Delsarte–Yudin bounds for 88 axes on ℝP¹⁰ with the inverse-cube repulsion 1/r³

N = 88 undirected axes in ℝ¹¹ act as classical particles. Two at an angle θ have the distance r = sin θ. The energy E sums 1/r³ over all 3828 pairs, and E₀ is its minimum.

Bounds are rounded outwards (lower ones down, upper ones up). Gaps come from the printed bounds.

With t = cos²θ, a pair has f(t) = 1/(1 − t)^(3/2). The zonal polynomials of ℝP¹⁰ are P₁ = (11t − 1)/10, P₂ = (65t² − 26t + 1)/40, P₃ = (323t³ − 255t² + 45t − 1)/112, P₄ = (7429t⁴ − 9044t³ + 3230t² − 340t + 5)/1280, … By the addition theorem, each structure factor S_k = 1 + (1/44) Σ_pairs P_k(t) is a sum of squares. For h = Σ c_k P_k,
E = 3872 c₀ − 44 h(1) + Σ_pairs (f − h) + 44 Σ_(k≥1) c_k S_k,
so E₀ ≥ 3872 c₀ − 44 h(1) if h ≤ f and c₁, c₂, … ≥ 0.

Where should h touch f? The uniform moments are ⟨t^j⟩ = 1/11, 3/143, 1/143, … If S₁ to S_m vanished, a particle's 87 partners would have Σ t^j = 88⟨t^j⟩ − 1 = 7, 11/13, −5/13, … up to j = m. Rule m, the Gauss or Radau quadrature for these sums, puts w partners at each root t of a polynomial. As f's derivatives are nonnegative, its Hermite interpolant there is an h ≤ f. Each has c_k ≥ 0, and proves E₀ ≥ 44 Σ w f. The last column is the rule's own 1 + Σ w P_(m+1)(t), which no real configuration can make negative. All entries are calculated from the unrounded t and w.
m | polynomial | t (w) | f(t) | lower bound | S_(m+1)
1 | 87t − 7 | 0.080 (87) | 1.134 | 4341.2 | −0.46
2 | t(91t − 11) | 0 (29.09), 0.121 (57.91) | 1.000, 1.213 | 4371.19 | 1.4
At m = 3, 65t² + 104t − 9 has a root outside (0, 1). Rule 2 has S₄ = 0.96, S₅ = 0.91, S₆ = 1.1, S₇ = 0.93, S₈ = 1.0, and nothing negative up to k = 14, so by duality those degrees add nothing.

For an explicit h of degree 2, round the nodes to 0, 0.12, 0.12 (doubled where h is tangent). Calculated unrounded and shown to 5 decimals, f's divided differences are
order 0: 1, 1.21137, 1.21137
order 1: 1.7614, 2.06483
order 2: 2.52861
h = 1 + 1.7614t + 2.52861t(t − 0.12)
= 1 + 1.45796t + 2.52861t²
= 1.18559 + 2.24492 P₁ + 1.55607 P₂.
Here f − h = t(t − 0.12)² f⁽³⁾(ξ)/6 ≥ 0, h(1) = 4.98658 and E₀ ≥ 4371.1.

The best of 795 numerical descents has, numerically, 88 inequivalent sites, with t from 6×10⁻⁷ to 0.234. Its verified energy gives 4371.19 ≤ E₀ ≤ 4373.93. Random positions average 4624.3, so the correlation energy (the amount that the upper bound saves) is 250.4. Relative to the correlation energy, the gap is 13% at degree 1 and 1.1% at 2.

Of the remaining gap of 2.74, Σ (f − h) supplies 83.2% (all shares are uncertified, and from unrounded values). Here the trial's pairs are assigned to the relaxed optimum's nearest shell in t:
r | partners, relaxed | partners, trial | share of gap
0.938 | 57.9 | 51.43 | 55.2%
1.000 | 29.1 | 35.57 | 28.0%
The S_k supply 16.8%. Forbidding P_k at degree 2 adds the last column to the relative gap. A 0 means zero within the solvers' tolerance.
k | c_k | relaxed S_k | trial S_k | share of gap | loss
1 | 2.25 | 0 | 6.5×10⁻⁵ | 0.2% | 217%
2 | 1.56 | 0 | 0.0066 | 16.6% | 12%

No slack term can exceed the gap, so a ground state has every r ≥ 0.54 (by interval bounds on the last f − h; the trial's least is 0.875) and S₁ ≤ 2.74/(44c₁) ≤ 0.028.